# Squares built from the electrons' equations of motion: the π electrons of 1,3-pentadiene with its C4–C5 bond stretched to 2.45 Å

1,3-pentadiene (C₅H₈, SMILES C=C/C=C/C, with its heavy atoms numbered from the left), with its C4–C5 bond stretched from 1.49 to 2.45 Å. Bond lengths in Å: C1–C2, C3–C4 1.33. We keep 4 electrons in 4 atom-centred combinations of RHF/6-31G orbitals, and freeze the other 34. They are 1 = p(C1), 2 = p(C2), 3 = p(C3), 4 = p(C4). Only the Coulomb integrals (pp|qq) are kept, and the mean field of the others is included in h.

H = Σ h_pq E_pq + ½ Σ (pq|rs) (E_pq E_rs − δ_qr E_ps), where E_pq = a†_p↑ a_q↑ + a†_p↓ a_q↓. It is defined by these rounded integrals, in units of 10 millihartree, with h_pq = h_qp and (pq|rs) = (qp|rs) = (rs|pq). Any others are zero.
h11 = −104, h22 = −121, h33 = −121, h44 = −103, h12 = −15, h13 = 1, h23 = −13, h24 = 1, h34 = −15
(11|11) = 60, (11|22) = 33, (11|33) = 20, (11|44) = 14, (22|22) = 63, (22|33) = 32, (22|44) = 20, (33|33) = 63, (33|44) = 33, (44|44) = 61

Proved bounds are rounded outwards, and the gaps between them come from the printed numbers. Means, estimates and other approximate numbers below are rounded one at a time, so a list of them can miss its exact total in the last digit, and one that shows as zero may just be small. The bounds and gains that are used to compare choices come from unrounded coefficients, so a proof with rounded ones can differ from them. Choices that are combined are tuned again together, so their gains do not simply add.

The aim is to bound the lowest energy E of 4 electrons from below, with one pair of squares for each spin orbital. Write a1 = a_1↑, s1↓ = 2 a†_1↓ a_1↓ − 1, z1 = E_11 − 1, T12 = E_12 + E_21 and |A|² = A†A. In these terms,
H = −297 − 7 z1 − 4.5 z2 − 4.5 z3 − 5.5 z4 − 15 T12 + T13 − 13 T23 + T24 − 15 T34 + 30 z1² + 31.5 z2² + 31.5 z3² + 30.5 z4² + 33 z1 z2 + 20 z1 z3 + 14 z1 z4 + 32 z2 z3 + 20 z2 z4 + 33 z3 z4

## A trial state

For an upper bound use a Gutzwiller state ψ. Start from the determinant with these molecular orbitals, given as unnormalized combinations of orbitals 1 to 4:
two electrons in each of (20, 14, 3, −2) and (−2, 3, 14, 20)
Expand it in occupations of the original orbitals, and multiply each term by g_p for every doubly occupied p, with g = (0.45, 0.9, 0.9, 0.45).
Summing exactly over its determinants gives, after rounding,
⟨z⟩ ≈ (0.02, −0.02, −0.02, 0.02), with the variances (0.29, 0.32, 0.32, 0.29)
⟨T12⟩ ≈ 1.73, ⟨T13⟩ ≈ 0.01, ⟨T23⟩ ≈ 0.60, ⟨T24⟩ ≈ 0.01, ⟨T34⟩ ≈ 1.73
and E ≤ −338.49.

## The squares

The commutator [a_p, H] is a sum of hops h_pq a_q, plus a_p times the potential of the other electrons. Take an operator of that form, with adjustable coefficients:
B_p = (φ_p + Δ_p s_p↓) a_p + Σ f_pq a_q, with φ_p = v_p + Σ Λ_pq z_q, and both sums over q ≠ p.
If B_p were exactly [a_p, H − μN], and removing an electron from p and adding one to it each cost a sharp energy w, measured from the chemical potential μ, then w a_p + B_p and w a_p† − B_p† would both annihilate the ground state. Scaling w and B_p together only changes the weight of their squares, so our w needn't be that energy. So let G_p be (|w a_p + B_p|² + |w a_p† − B_p†|²)/4w, plus the same with the spins exchanged. Its terms with six fermion operators cancel, and expanding gives
G_p = w/2 + ½ Σ f_pq (1 − Λ_pq/2w) T_pq + Δ_p (2 z_p² − 1) + (1 + Δ_p/w) φ_p z_p + (Σ f_pq² + Δ_p² + φ_p²)/2w ≥ 0.
We allow an f_pq only where h_pq isn't zero. Then f_pq + f_qp ≈ 2 h_pq would pay for a whole hop, though it is usually best to pay for only part. Each Δ_p takes 2 Δ_p z_p² out of the repulsion, and the constant is least when w² ≈ Σ f_pq² + Δ_p² + v_p². Whatever hopping is left over can still be bounded by filling levels, and whatever repulsion is left over can be dropped, so long as it stays positive.

## Using only each orbital's own repulsion

Begin with every Λ = 0. For charges that add up to zero, the repulsion is at least about 11.8 Σ z², so equal Δ could be at most about 5.9. Tuning all the coefficients numerically, and keeping the best of five attempts after rounding, gives
w1 = 11.9, B1 = (−0.5 + 6.9 s1↓) a1 − 9.7 a2 + 0.3 a3
w2 = 23.5, B2 = (0.5 + 5.4 s2↓) a2 − 19.2 a1 − 12.5 a3 + 0.5 a4
w3 = 22.5, B3 = (0.2 + 5.2 s3↓) a3 + 0.6 a1 − 12 a2 − 18.3 a4
w4 = 12.8, B4 = (0.1 + 7.4 s4↓) a4 + 0.3 a2 − 10.4 a3

Expanded and rounded, without the terms that round to zero, these give
G1 ≈ 5 − 0.8 z1 − 4.9 T12 + 0.2 T13 + 13.8 z1²
G2 ≈ 18.1 + 0.6 z2 − 9.6 T12 − 6.3 T23 + 0.3 T24 + 10.8 z2²
G3 ≈ 17.3 + 0.2 z3 + 0.3 T13 − 6 T23 − 9.2 T34 + 10.4 z3²
G4 ≈ 5.4 + 0.2 z4 + 0.2 T24 − 5.2 T34 + 14.8 z4²

What the unrounded G leave is
H − Σ G ≈ −342.8 − 6.2 z1 − 5.1 z2 − 4.7 z3 − 5.7 z4 − 0.6 T12 + 0.6 T13 − 0.8 T23 + 0.6 T24 − 0.7 T34 + 16.2 z1² + 20.7 z2² + 21.1 z3² + 15.7 z4² + 33 z1 z2 + 20 z1 z3 + 14 z1 z4 + 32 z2 z3 + 20 z2 z4 + 33 z3 z4
Exact elimination shows that its quadratic part W(z), before rounding, is nonnegative for charges that add up to zero, so we can drop the square W(z − m), with the tuned centre m = (0.05, −0.04, 0, −0.01), which has the same sum as z. With the unrounded coefficients, that leaves a constant of at least −320.05 and a matrix of terms in the E_pq whose eigenvalues, rounded down, are −6.72, −6.1, −6.05 and −3.94. Filling the lowest gives E ≥ −320.05 − 2·6.72 − 2·6.1 = −345.69.

The lower bound is at most 7.20 below the upper bound. Evaluating each nonnegative part in ψ shows where that slack lies.

| part | slack |
| --- | --- |
| G1 | 0.63 |
| G2 | 1.23 |
| G3 | 1.19 |
| G4 | 0.68 |
| the dropped square W(z − m) | 3.16 |
| the one-electron part, above its minimum | 0.30 |
| rounding of the total and of the rows above | 0.01 |

## Adding the other orbitals' charges

The Δ are limited by the patterns of charges on which W nearly vanishes, and it is smallest on about (−0.7, 1.0, −1.0, 0.7). These squares make each charge fluctuate, but say nothing about how different charges are correlated, so the bound acts as if they fluctuated together in the cheapest way. A term Λ_pq lets G_p limit the covariance of z_p and z_q, so it should help most where the covariance that the bound assumes is furthest from that in ψ. The table has every pair. The last column is the gain from allowing that pair's two Λ (computed, allowing several squares for each orbital, and not proved).

| pair | covariance that the bound assumes | in ψ | gain |
| --- | --- | --- | --- |
| 1–2 | −0.28 | −0.26 | 1.13 |
| 1–3 | 0.28 | −0.01 | 1.78 |
| 1–4 | −0.21 | −0.02 | 1.35 |
| 2–3 | −0.38 | −0.05 | 1.75 |
| 2–4 | 0.28 | −0.01 | 1.78 |
| 3–4 | −0.28 | −0.26 | 1.14 |

A pair can help with others though not alone, so we start from all those in the table, and leave out each in turn, smallest gain first, if 90% of their combined gain remains. With several squares still allowed, all the pairs in the table would together gain about 2.99, and 1–3 and 2–3 alone give 2.73 of that. With nothing rounded and no margin left for rounding, the whole table would raise the bound from about −345.53 to −342.54 (computed, not proved). Tuning again as before, with just one G for each orbital, gives
w1 = 7.8, B1 = (−0.4 + 4.8 s1↓ − 1.2 z3) a1 − 6.1 a2 + 0.3 a3
w2 = 29.4, B2 = (0.7 + 8.4 s2↓ + 2.3 z3) a2 − 23.1 a1 − 15.5 a3 + 0.9 a4
w3 = 35.4, B3 = (0.2 + 13.5 s3↓ + 18.9 z1 + 20.9 z2) a3 + a1 − 13.7 a2 − 28 a4
w4 = 1, B4 = (0.6 s4↓) a4 − 0.8 a3

Expanded and rounded, without the terms that round to zero, these give
G1 ≈ 3 − 0.6 z1 + 0.1 z3 − 3.1 T12 + 0.2 T13 + 9.6 z1² + 0.1 z3² − 1.9 z1 z3
G2 ≈ 20.7 + 0.9 z2 + 0.1 z3 − 11.6 T12 − 7.4 T23 + 0.5 T24 + 16.8 z2² + 0.1 z3² + 3 z2 z3
G3 ≈ 20.5 + 0.1 z1 + 0.1 z2 + 0.3 z3 + 0.4 T13 − 4.8 T23 − 14 T34 + 5 z1² + 6.2 z2² + 27 z3² + 11.2 z1 z2 + 26.1 z1 z3 + 28.9 z2 z3
G4 ≈ 0.4 − 0.4 T34 + 1.2 z4²

What the unrounded G leave is
H − Σ G ≈ −341.6 − 6.5 z1 − 5.5 z2 − 4.9 z3 − 5.5 z4 − 0.4 T12 + 0.5 T13 − 0.7 T23 + 0.6 T24 − 0.6 T34 + 15.4 z1² + 8.5 z2² + 4.3 z3² + 29.3 z4² + 21.8 z1 z2 − 4.2 z1 z3 + 14 z1 z4 + 0.2 z2 z3 + 20 z2 z4 + 33 z3 z4
Exact elimination shows that its quadratic part W(z), before rounding, is nonnegative for charges that add up to zero, so we can drop the square W(z − m), with the tuned centre m = (0.02, 0.01, −0.13, 0.1), which has the same sum as z. With the unrounded coefficients, that leaves a constant of at least −328.72 and a matrix of terms in the E_pq whose eigenvalues, rounded down, are −4.1, −3.61, −3.57 and −1.6. Filling the lowest gives E ≥ −328.72 − 2·4.1 − 2·3.61 = −344.14.

The lower bound is at most 5.65 below the upper bound. Evaluating each nonnegative part in ψ shows where that slack lies.

| part | slack |
| --- | --- |
| G1 | 0.53 |
| G2 | 1.48 |
| G3 | 0.91 |
| G4 | 0.06 |
| the dropped square W(z − m) | 2.28 |
| the one-electron part, above its minimum | 0.38 |
| rounding of the total and of the rows above | 0.01 |

## Result

So −344.14 ≤ E ≤ −338.49 is proved for this Hamiltonian. The window is 5.65 wide (about 57 millihartree). Diagonalizing in floating point gives E ≈ −338.68, which isn't part of the proof.

# The same method for 4 electrons in 4 orbitals of the molecule B1CCO1

The molecule C₂H₅BO (SMILES B1CCO1, with its heavy atoms numbered from the left). Bond lengths in Å: C3–H9 1.09. We keep 4 electrons in 4 atom-centred combinations of RHF/6-31G orbitals, and freeze the other 26. They are 1 = sp(C3→H9), 2 = s(H9), 3 = p(O), 4 = p(B). Only the Coulomb integrals (pp|qq) are kept, and the mean field of the others is included in h.

H = Σ h_pq E_pq + ½ Σ (pq|rs) (E_pq E_rs − δ_qr E_ps), where E_pq = a†_p↑ a_q↑ + a†_p↓ a_q↓. It is defined by these rounded integrals, in units of 5 millihartree, with h_pq = h_qp and (pq|rs) = (qp|rs) = (rs|pq). Any others are zero.
h11 = −327, h22 = −267, h33 = −357, h44 = −182, h12 = −81, h13 = 18, h14 = 2, h23 = −4, h24 = −1, h34 = −26
(11|11) = 162, (11|22) = 99, (11|33) = 64, (11|44) = 45, (22|22) = 164, (22|33) = 48, (22|44) = 35, (33|33) = 160, (33|44) = 64, (44|44) = 100

The aim is to bound the lowest energy E of 4 electrons from below, with one pair of squares for each spin orbital. Write a1 = a_1↑, s1↓ = 2 a†_1↓ a_1↓ − 1, z1 = E_11 − 1, T12 = E_12 + E_21 and |A|² = A†A. In these terms,
H = −778 − 38 z1 − 3 z2 − 101 z3 + 12 z4 − 81 T12 + 18 T13 + 2 T14 − 4 T23 − T24 − 26 T34 + 81 z1² + 82 z2² + 80 z3² + 50 z4² + 99 z1 z2 + 64 z1 z3 + 45 z1 z4 + 48 z2 z3 + 35 z2 z4 + 64 z3 z4

## A trial state

For an upper bound use a Gutzwiller state ψ. Start from the determinant with these molecular orbitals, given as unnormalized combinations of orbitals 1 to 4:
two electrons in each of (20, 19, 0, 1) and (−1, 1, 20, 6)
Expand it in occupations of the original orbitals, and multiply each term by g_p for every doubly occupied p, with g = (0.95, 0.75, 0.75, 0.65).
Summing exactly over its determinants gives, after rounding,
⟨z⟩ ≈ (0.15, −0.14, 0.74, −0.75), with the variances (0.41, 0.41, 0.20, 0.20)
⟨T12⟩ ≈ 1.94, ⟨T13⟩ ≈ −0.23, ⟨T14⟩ ≈ 0.03, ⟨T23⟩ ≈ 0.19, ⟨T24⟩ ≈ 0.17, ⟨T34⟩ ≈ 1.29
and E ≤ −983.87.

## Using only each orbital's own repulsion

Begin with every Λ = 0. For charges that add up to zero, the repulsion is at least about 30.86 Σ z², so equal Δ could be at most about 15.4. Tuning all the coefficients numerically, and keeping the best of five attempts after rounding, gives
w1 = 44.4, B1 = (−5.9 + 8.3 s1↓) a1 − 42.6 a2 + 7.7 a3 + 0.2 a4
w2 = 105.7, B2 = (16.1 + 22.8 s2↓) a2 − 101.6 a1 − 11 a3 − 7.5 a4
w3 = 62.8, B3 = (−60.1 + 25.6 s3↓) a3 + 10.9 a1 − 6.5 a2 − 40.1 a4
w4 = 8.7, B4 = (8.8 + 4.4 s4↓) a4 − 0.6 a2 − 5.6 a3

Expanded and rounded, without the terms that round to zero, these give
G1 ≈ 36.2 − 7 z1 − 21.3 T12 + 3.9 T13 + 0.1 T14 + 16.6 z1²
G2 ≈ 83.4 + 19.6 z2 − 50.8 T12 − 5.5 T23 − 3.8 T24 + 45.6 z2²
G3 ≈ 53.9 − 84.6 z3 + 5.5 T13 − 3.3 T23 − 20.1 T34 + 51.2 z3²
G4 ≈ 7.3 + 13.3 z4 − 0.3 T24 − 2.8 T34 + 8.8 z4²

What the unrounded G leave is
H − Σ G ≈ −958.8 − 31 z1 − 22.6 z2 − 16.4 z3 − 1.3 z4 − 8.9 T12 + 8.7 T13 + 1.9 T14 + 4.8 T23 + 3.1 T24 − 3.2 T34 + 64.4 z1² + 36.4 z2² + 28.8 z3² + 41.2 z4² + 99 z1 z2 + 64 z1 z3 + 45 z1 z4 + 48 z2 z3 + 35 z2 z4 + 64 z3 z4
Exact elimination shows that its quadratic part W(z), before rounding, is nonnegative for charges that add up to zero, so we can drop the square W(z − m), with the tuned centre m = (0.15, −0.15, 0.61, −0.61), which has the same sum as z. With the unrounded coefficients, that leaves a constant of at least −907.07 and a matrix of terms in the E_pq whose eigenvalues, rounded down, are −31.01, −10.24, −10.2 and −3.1. Filling the lowest gives E ≥ −907.07 − 2·31.01 − 2·10.24 = −989.57.

The lower bound is at most 5.70 below the upper bound.

| part | slack |
| --- | --- |
| G1 | 0.18 |
| G2 | 0.22 |
| G3 | 2.02 |
| G4 | 0.42 |
| the dropped square W(z − m) | 2.48 |
| the one-electron part, above its minimum | 0.38 |

## Adding the other orbitals' charges

The Δ are limited by the patterns of charges on which W nearly vanishes, and it is smallest on about (−0.8, 1.0, −0.2, 0.0). The table has every pair. The last column is the gain from allowing that pair's two Λ (computed, allowing several squares for each orbital, and not proved).

| pair | covariance that the bound assumes | in ψ | gain |
| --- | --- | --- | --- |
| 1–2 | −0.39 | −0.40 | 0.38 |
| 1–3 | −0.24 | −0.01 | 1.22 |
| 1–4 | 0.23 | 0.00 | 1.25 |
| 2–3 | 0.22 | 0.00 | 1.25 |
| 2–4 | −0.22 | 0.00 | 1.17 |
| 3–4 | −0.15 | −0.19 | 0.28 |

A pair can help with others though not alone, so we start from all those in the table, and leave out each in turn, smallest gain first, if 90% of their combined gain remains. With several squares still allowed, all the pairs in the table would together gain about 1.94, and 1–4, 2–3 and 2–4 alone give 1.81 of that. Tuning again as before, with just one G for each orbital, gives
w1 = 96, B1 = (−16 + 19.6 s1↓ − 4.6 z4) a1 − 92.2 a2 + 14.9 a3 + 1.4 a4
w2 = 57.1, B2 = (9.8 + 12.3 s2↓ − 25.1 z3 − 25.7 z4) a2 − 54.8 a1 − 6.4 a3 − 3.9 a4
w3 = 59.5, B3 = (−58.6 + 24.5 s3↓ − 0.7 z2) a3 + 9.3 a1 − 5.5 a2 − 37.3 a4
w4 = 16, B4 = (16.1 + 8.3 s4↓ − 10 z1 − 10 z2) a4 + 0.3 a1 − 1.2 a2 − 10 a3

Expanded and rounded, without the terms that round to zero, these give
G1 ≈ 77.2 − 19.3 z1 + 0.8 z4 − 46.1 T12 + 7.5 T13 + 0.7 T14 + 39.2 z1² + 0.1 z4² − 5.5 z1 z4
G2 ≈ 45.2 + 11.9 z2 − 4.3 z3 − 4.4 z4 − 27.4 T12 − 3.9 T23 − 2.4 T24 + 24.6 z2² + 5.5 z3² + 5.8 z4² − 30.5 z2 z3 − 31.2 z2 z4 + 11.3 z3 z4
G3 ≈ 51.8 + 0.7 z2 − 82.7 z3 + 4.7 T13 − 2.8 T23 − 18.7 T34 + 49 z3² − z2 z3
G4 ≈ 13.1 − 10.1 z1 − 10.1 z2 + 24.5 z4 + 0.2 T14 − 0.8 T24 − 5 T34 + 3.1 z1² + 3.1 z2² + 16.6 z4² + 6.3 z1 z2 − 15.2 z1 z4 − 15.2 z2 z4

What the unrounded G leave is
H − Σ G ≈ −965.3 − 8.7 z1 − 5.5 z2 − 14 z3 − 8.8 z4 − 7.5 T12 + 5.9 T13 + 1.1 T14 + 2.7 T23 + 2.2 T24 − 2.4 T34 + 38.7 z1² + 54.3 z2² + 25.5 z3² + 27.5 z4² + 92.8 z1 z2 + 64 z1 z3 + 65.7 z1 z4 + 79.5 z2 z3 + 81.4 z2 z4 + 52.7 z3 z4
Exact elimination shows that its quadratic part W(z), before rounding, is nonnegative for charges that add up to zero, so we can drop the square W(z − m), with the tuned centre m = (0.13, −0.3, 0.3, −0.13), which has the same sum as z. With the unrounded coefficients, that leaves a constant of at least −899.72 and a matrix of terms in the E_pq whose eigenvalues, rounded down, are −28.63, −15.42, −15.36 and −6.26. Filling the lowest gives E ≥ −899.72 − 2·28.63 − 2·15.42 = −987.82.

The lower bound is at most 3.95 below the upper bound.

| part | slack |
| --- | --- |
| G1 | 0.42 |
| G2 | 0.23 |
| G3 | 1.81 |
| G4 | 0.94 |
| the dropped square W(z − m) | 0.24 |
| the one-electron part, above its minimum | 0.32 |
| rounding of the total and of the rows above | −0.01 |

## Result

So −987.82 ≤ E ≤ −983.87 is proved for this Hamiltonian. The window is 3.95 wide (about 20 millihartree). Diagonalizing in floating point gives E ≈ −984.07, which isn't part of the proof.

# The same method for 6 electrons in 5 orbitals of the molecule C=C1O[Si]1=C with its O–Si bond stretched to 1.90 Å

The molecule C₃H₄OSi (SMILES C=C1O[Si]1=C, with its heavy atoms numbered from the left), with its O–Si bond stretched from 1.68 to 1.90 Å. Bond lengths in Å: C1–C2 1.32; Si–C5 1.76. We keep 6 electrons in 5 atom-centred combinations of RHF/6-31G* orbitals, and freeze the other 38. They are 1 = p(C1), 2 = p(C2), 3 = p(O), 4 = p(Si), 5 = p(C5). Only the Coulomb integrals (pp|qq) are kept, and the mean field of the others is included in h. Off-diagonal elements of h that are smaller than 20 millihartree are dropped.

H = Σ h_pq E_pq + ½ Σ (pq|rs) (E_pq E_rs − δ_qr E_ps), where E_pq = a†_p↑ a_q↑ + a†_p↓ a_q↓. It is defined by these rounded integrals, in units of 10 millihartree, with h_pq = h_qp and (pq|rs) = (qp|rs) = (rs|pq). Any others are zero.
h11 = −141, h22 = −180, h33 = −212, h44 = −140, h55 = −131, h12 = −15, h13 = 3, h23 = −13, h24 = −8, h25 = 3, h34 = −5, h45 = −10
(11|11) = 60, (11|22) = 34, (11|33) = 21, (11|44) = 16, (11|55) = 11, (22|22) = 64, (22|33) = 34, (22|44) = 24, (22|55) = 15, (33|33) = 78, (33|44) = 24, (33|55) = 16, (44|44) = 39, (44|55) = 26, (55|55) = 58

The aim is to bound the lowest energy E of 6 electrons from below, with one pair of squares for each spin orbital. Write a1 = a_1↑, s1↓ = 2 a†_1↓ a_1↓ − 1, z1 = E_11 − 1, T12 = E_12 + E_21 and |A|² = A†A. In these terms,
H = −583 − 29 z1 − 41 z2 − 78 z3 − 30.5 z4 − 34 z5 − 15 T12 + 3 T13 − 13 T23 − 8 T24 + 3 T25 − 5 T34 − 10 T45 + 30 z1² + 32 z2² + 39 z3² + 19.5 z4² + 29 z5² + 34 z1 z2 + 21 z1 z3 + 16 z1 z4 + 11 z1 z5 + 34 z2 z3 + 24 z2 z4 + 15 z2 z5 + 24 z3 z4 + 16 z3 z5 + 26 z4 z5

## A trial state

For an upper bound use a Gutzwiller state ψ. Start from the determinant with these molecular orbitals, given as unnormalized combinations of orbitals 1 to 5:
two electrons in each of (−8, 7, 50, 4, −3), (50, 35, 1, 7, −2) and (−1, 1, 0, 22, 50)
Expand it in occupations of the original orbitals, and multiply each term by g_p for every doubly occupied p, with g = (0.5, 0.9, 0.6, 0.95, 0.4).
Summing exactly over its determinants gives, after rounding,
⟨z⟩ ≈ (0.09, 0.02, 0.83, −0.18, 0.23), with the variances (0.32, 0.36, 0.14, 0.32, 0.29)
⟨T12⟩ ≈ 1.70, ⟨T13⟩ ≈ −0.69, ⟨T23⟩ ≈ 0.67, ⟨T24⟩ ≈ 0.38, ⟨T25⟩ ≈ −0.18, ⟨T34⟩ ≈ 0.34, ⟨T45⟩ ≈ 1.72
and E ≤ −662.18.

## Using only each orbital's own repulsion

Begin with every Λ = 0. For charges that add up to zero, the repulsion is at least about 8.65 Σ z², so equal Δ could be at most about 4.3. Tuning all the coefficients numerically, and keeping the best of five attempts after rounding, gives
w1 = 15.6, B1 = (−1.6 + 8.5 s1↓) a1 − 12.1 a2 + 4.9 a3
w2 = 15, B2 = (−0.2 + 4.4 s2↓) a2 − 11.6 a1 − 5.6 a3 − 5.9 a4 + 2 a5
w3 = 18.4, B3 = (−22.4 + 12 s3↓) a3 + 5.8 a1 − 6.9 a2 − 2.8 a4
w4 = 7.2, B4 = (0.7 + 2.7 s4↓) a4 − 2.8 a2 − 1.1 a3 − 6 a5
w5 = 14.7, B5 = (−5.7 + 7.4 s5↓) a5 + 2 a2 − 12.1 a4

Expanded and rounded, without the terms that round to zero, these give
G1 ≈ 7.2 − 2.5 z1 − 6.1 T12 + 2.5 T13 + 17 z1²
G2 ≈ 10.6 − 0.3 z2 − 5.8 T12 − 2.8 T23 − 3 T24 + T25 + 8.8 z2²
G3 ≈ 17.2 − 37 z3 + 2.9 T13 − 3.5 T23 − 1.4 T34 + 24 z3²
G4 ≈ 4.6 + z4 − 1.4 T24 − 0.6 T34 − 3 T45 + 5.4 z4²
G5 ≈ 8 − 8.6 z5 + T25 − 6.1 T45 + 14.8 z5²

What the unrounded G leave is
H − Σ G ≈ −630.5 − 26.5 z1 − 40.7 z2 − 41 z3 − 31.5 z4 − 25.4 z5 − 3.2 T12 − 2.4 T13 − 6.8 T23 − 3.7 T24 + T25 − 3.1 T34 − T45 + 13 z1² + 23.2 z2² + 15 z3² + 14.1 z4² + 14.2 z5² + 34 z1 z2 + 21 z1 z3 + 16 z1 z4 + 11 z1 z5 + 34 z2 z3 + 24 z2 z4 + 15 z2 z5 + 24 z3 z4 + 16 z3 z5 + 26 z4 z5
Exact elimination shows that its quadratic part W(z), before rounding, is nonnegative for charges that add up to zero, so we can drop the square W(z − m), with the tuned centre m = (0.07, 0.01, 0.69, 0.02, 0.21), which has the same sum as z. With the unrounded coefficients, that leaves a constant of at least −595.4 and a matrix of terms in the E_pq whose eigenvalues, rounded down, are −22.19, −8.02, −6.79, −6.74 and −3.48. Filling the lowest gives E ≥ −595.4 − 2·22.19 − 2·8.02 − 2·6.79 = −669.4.

The lower bound is at most 7.22 below the upper bound.

| part | slack |
| --- | --- |
| G1 | 0.48 |
| G2 | 0.67 |
| G3 | 1.63 |
| G4 | 0.39 |
| G5 | 0.51 |
| the dropped square W(z − m) | 2.63 |
| the one-electron part, above its minimum | 0.90 |
| rounding of the total and of the rows above | 0.01 |

## Adding the other orbitals' charges

The Δ are limited by the patterns of charges on which W nearly vanishes, and it is smallest on about (−0.8, 1.0, −0.2, −0.7, 0.7). The table has every pair. The last column is the gain from allowing that pair's two Λ (computed, allowing several squares for each orbital, and not proved).

| pair | covariance that the bound assumes | in ψ | gain |
| --- | --- | --- | --- |
| 1–2 | −0.28 | −0.26 | 0.70 |
| 1–3 | 0.07 | −0.05 | 0.35 |
| 1–4 | 0.18 | 0.00 | 0.21 |
| 1–5 | −0.20 | 0.00 | 0.45 |
| 2–3 | −0.10 | −0.07 | 0.15 |
| 2–4 | −0.20 | −0.02 | 0.12 |
| 2–5 | 0.24 | 0.00 | 0.44 |
| 3–4 | −0.04 | −0.02 | 0.06 |
| 3–5 | −0.01 | −0.01 | 0.00 |
| 4–5 | −0.26 | −0.27 | 0.13 |

A pair can help with others though not alone, so we start from all those in the table, and leave out each in turn, smallest gain first, if 90% of their combined gain remains. With several squares still allowed, all the pairs in the table would together gain about 2.07, and 1–2, 1–5, 2–3 and 2–5 alone give 1.92 of that. Tuning again as before, with just one G for each orbital, gives
w1 = 19.8, B1 = (−2.5 + 12 s1↓ + 5.1 z2 + 0.9 z5) a1 − 13.4 a2 + 5.6 a3
w2 = 22.9, B2 = (−6 + 10.2 s2↓ + 7.3 z1 + 7.3 z3 − 1.5 z5) a2 − 15 a1 − 7.1 a3 − 8.1 a4 + 2.5 a5
w3 = 17.5, B3 = (−21.6 + 11.8 s3↓ − 0.5 z2) a3 + 5 a1 − 6.6 a2 − 3.1 a4
w4 = 4, B4 = (0.4 + 1.6 s4↓) a4 − 1.4 a2 − 0.7 a3 − 3.3 a5
w5 = 18.3, B5 = (−7.2 + 9.4 s5↓ + 0.9 z1) a5 + 1.9 a2 − 15 a4

Expanded and rounded, without the terms that round to zero, these give
G1 ≈ 7 − 4 z1 − 0.6 z2 − 0.1 z5 − 5.8 T12 + 2.8 T13 + 24 z1² + 0.7 z2² + 8.2 z1 z2 + 1.4 z1 z5 + 0.2 z2 z5
G2 ≈ 11.9 − 1.9 z1 − 8.7 z2 − 1.9 z3 + 0.4 z5 − 6.3 T12 − 3 T23 − 4.1 T24 + 1.3 T25 + 1.2 z1² + 20.4 z2² + 1.2 z3² + 10.6 z1 z2 + 2.3 z1 z3 − 0.5 z1 z5 + 10.6 z2 z3 − 2.2 z2 z5 − 0.5 z3 z5
G3 ≈ 16.5 + 0.6 z2 − 36.2 z3 + 2.5 T13 − 3.3 T23 − 1.6 T34 + 23.6 z3² − 0.8 z2 z3
G4 ≈ 2.4 + 0.6 z4 − 0.7 T24 − 0.4 T34 − 1.7 T45 + 3.2 z4²
G5 ≈ 9.8 − 0.4 z1 − 10.9 z5 + T25 − 7.5 T45 + 18.8 z5² + 1.4 z1 z5

What the unrounded G leave is
H − Σ G ≈ −630.6 − 22.7 z1 − 32.3 z2 − 39.9 z3 − 31.1 z4 − 23.4 z5 − 2.9 T12 − 2.3 T13 − 6.7 T23 − 3.3 T24 + 0.8 T25 − 3.1 T34 − 0.9 T45 + 4.8 z1² + 10.9 z2² + 14.2 z3² + 16.3 z4² + 10.1 z5² + 15.3 z1 z2 + 18.7 z1 z3 + 16 z1 z4 + 8.7 z1 z5 + 24.3 z2 z3 + 24 z2 z4 + 16.9 z2 z5 + 24 z3 z4 + 16.5 z3 z5 + 26 z4 z5
Exact elimination shows that its quadratic part W(z), before rounding, is nonnegative for charges that add up to zero, so we can drop the square W(z − m), with the tuned centre m = (0.42, −0.13, 0.52, −0.15, 0.34), which has the same sum as z. With the unrounded coefficients, that leaves a constant of at least −574.14 and a matrix of terms in the E_pq whose eigenvalues, rounded down, are −25.43, −11.31, −10.09, −10.05 and −7.34. Filling the lowest gives E ≥ −574.14 − 2·25.43 − 2·11.31 − 2·10.09 = −667.8.

The lower bound is at most 5.62 below the upper bound.

| part | slack |
| --- | --- |
| G1 | 0.68 |
| G2 | 0.88 |
| G3 | 1.68 |
| G4 | 0.19 |
| G5 | 0.65 |
| the dropped square W(z − m) | 0.79 |
| the one-electron part, above its minimum | 0.76 |
| rounding of the total and of the rows above | −0.01 |

## Result

So −667.80 ≤ E ≤ −662.18 is proved for this Hamiltonian. The window is 5.62 wide (about 56 millihartree). Diagonalizing in floating point gives E ≈ −662.31, which isn't part of the proof.